Weighted cluster bounds for the Kondo–Heisenberg model on the honeycomb lattice at n = 7/8

Spin-½ electrons move on an infinite two-dimensional lattice with sites A and B in each cell. Each site i also has a localized spin ½, labelled i′. Each cell's bonds, with the far end's cell offset in brackets, are A–B, B–A(1,0), B–A(0,1). Each site has three bonds.

  H = Σ_bonds [−t T_ij + J′ S_i′·S_j′] + Σ_sites J_K S_i·S_i′,

with T_ij = Σ_σ (c†_iσ c_jσ + h.c.), n_i = n_i↑ + n_i↓ and S_i the spin at i. Here t = 1, J′ = 2 and J_K = 1.5. There are n = 7/8 electrons per site, or 7/4 per cell, and e is the ground-state energy per site. How well do clusters of 2 to 6 sites bound e from below?

Bounds are rounded outwards (lower ones down, upper ones up), and levels are rounded down unless marked “about”. Unless stated otherwise, gaps and percentages come from the printed numbers.

Single bonds. Sharing each site's terms equally among its bonds writes H as a sum of two-site operators h.
  3 per cell: h = −T_12 + 2 S_1′·S_2′ + 0.5(S_1·S_1′ + S_2·S_2′). With N = 0 to 4 electrons the lowest levels are −1.5, −0.625 − 0.25√57 ≥ −2.5125, −3.5268, −0.625 − 0.25√57 ≥ −2.5125 and −1.5.
A bond holds N = 7/4 on average, and the cheapest mixture has N = 0 and 2, with weights 1/8 and 7/8, so e ≥ 3/2 × [1/8 × (−1.5) + 7/8 × (−3.5268)] ≥ −4.9102.

Upper bounds come from trial states. Uncorrelated sites, filled at random so as to minimize just the on-site terms, have energy −63/64. A Fermi sea among frozen local spins (hardly any net spin) gives e ≤ −2.2985. Separate strips holding 5/6 of the bonds, in matrix-product states of bond dimension 120, give e ≤ −2.4089. A gap is the distance from a lower bound to −2.4089, relative to the energy −63/64 + 2.4089 ≈ 1.4245 gained over the uncorrelated sites.

Anderson's clusters. Averaging a ground state over the lattice's symmetries keeps its energy and gives equivalent terms equal means. All sites are equivalent. So if a cluster operator h has the same total coefficient, for each type of term, as one cell of H − μ Σ n_i, then 2e − 1.75μ = ⟨h⟩, which is at least the lowest level λ of h over all sectors of particle number and Sᶻ. Each bound has its own best μ, and a cluster's means refer to a mixture of the lowest states of h with the right density. The table gives the lower bound on e when each total is shared equally, and when the shares are optimized. Sites are named by position, so B10 is site B of cell (1,0).
row | sites | shape | bonds | largest sector | equal weights | optimized | gap | seconds
(a) | A00 B00 A01 | path | 2 | 56 | −3.8170 | −3.6690 | 88% | <0.1
(b) | A00 B00 A01 A10 | star | 3 | 346 | −3.2923 | −3.0525 | 45% | 0.2
(c) | A01 B01 A10 B10 A11 | path | 4 | 2252 | −3.5907 | −3.4416 | 72% | 1
(d) | A00 B00 A01 B01 A10 | tree | 4 | 2252 | −3.4610 | −3.0525 | 45% | 5
(e) | B00 A01 B01 A10 B10 A11 | 6-ring | 6 | 15184 | −3.2683 | −3.2683 | 60% | 21
(f) | A01 B01 A02 B10 A11 B11 | tree | 5 | 15184 | −3.2808 | −3.0318 | 44% | 46
With equal weights (c) and (d) each lose to some smaller cluster. Optimized, (b) with 4 sites beats every equal-weight row. At equal size, optimized (f) beats (e) despite having fewer bonds.

Number the sites as listed, from 1. Row (a) has bonds 12 23. Its optimized weights, at μ = −0.29, round to
  h = −3(T_12 + T_23)/2 + 3 S_2·S_2′ + 6(S_1′·S_2′ + S_2′·S_3′)/2 + 0.58 n_2.
With 0, 1, 2, … electrons the lowest levels are about −3.00, −5.15, −6.830, −6.830, −6.830, −4.67, −1.84. The proved minimum gives e ≥ [−6.8305 − 0.29 × 1.75]/2 = −3.6690.

Row (b) has bonds 12 23 24. In its certificate, at μ = −0.25, h is the sum over rows of the coefficient times the average of the operators.
operators | equal share | mean at equal shares (uncertified) | optimized coefficient, rounded
S_i·S_i′, total 3:
  S_1·S_1′, S_3·S_3′, S_4·S_4′ | 3/4 | −0.31 | 0
  S_2·S_2′ | 1/4 | −0.05 | 3
n_i, total 0.5:
  n_1, n_3, n_4 | 3/4 | 0.83 | 0
  n_2 | 1/4 | 1.00 | 0.5
The terms that leave no choice add −3(T_12 + T_23 + T_24)/3 + 6(S_1′·S_2′ + S_2′·S_3′ + S_2′·S_4′)/3.
The levels are about −2.50, −4.40, −5.667, −5.667, −5.667, −5.667, −5.667, −4.03, −1.50. The proved minimum gives e ≥ [−5.6674 − 0.25 × 1.75]/2 ≥ −3.0525. Equal weights let ⟨S_2·S_2′⟩ exceed ⟨S_1·S_1′⟩ by 0.26, and the optimum brings both to about −0.13.

Reweighting (b) gains 0.2398, or 27% of its gap at equal weights. By the unrounded bounds of separate runs, reweighting only S_i·S_i′ gives 94% of that gain and only n_i gives 6%.

The gap 0.6436 of (b) splits among the terms of H by the difference of their uncertified means:
term | coefficient per site | mean in the bound | in the best trial state | part of the gap
T_ij | −1.5 | 1.1031 | 0.8585 | 0.3669
S_i·S_i′ | 1.5 | −0.1259 | −0.1323 | −0.0096
S_i′·S_j′ | 3 | −0.4030 | −0.3076 | 0.2862
These approximate parts add up to 0.6435.

Result: −3.0318 ≤ e ≤ −2.4089, a gap of 44%. The lower bound comes from row (f), by a separate certificate that is not shown. The best mean-field energy found, −2.2985, is too high by 0.1104 to 0.7333.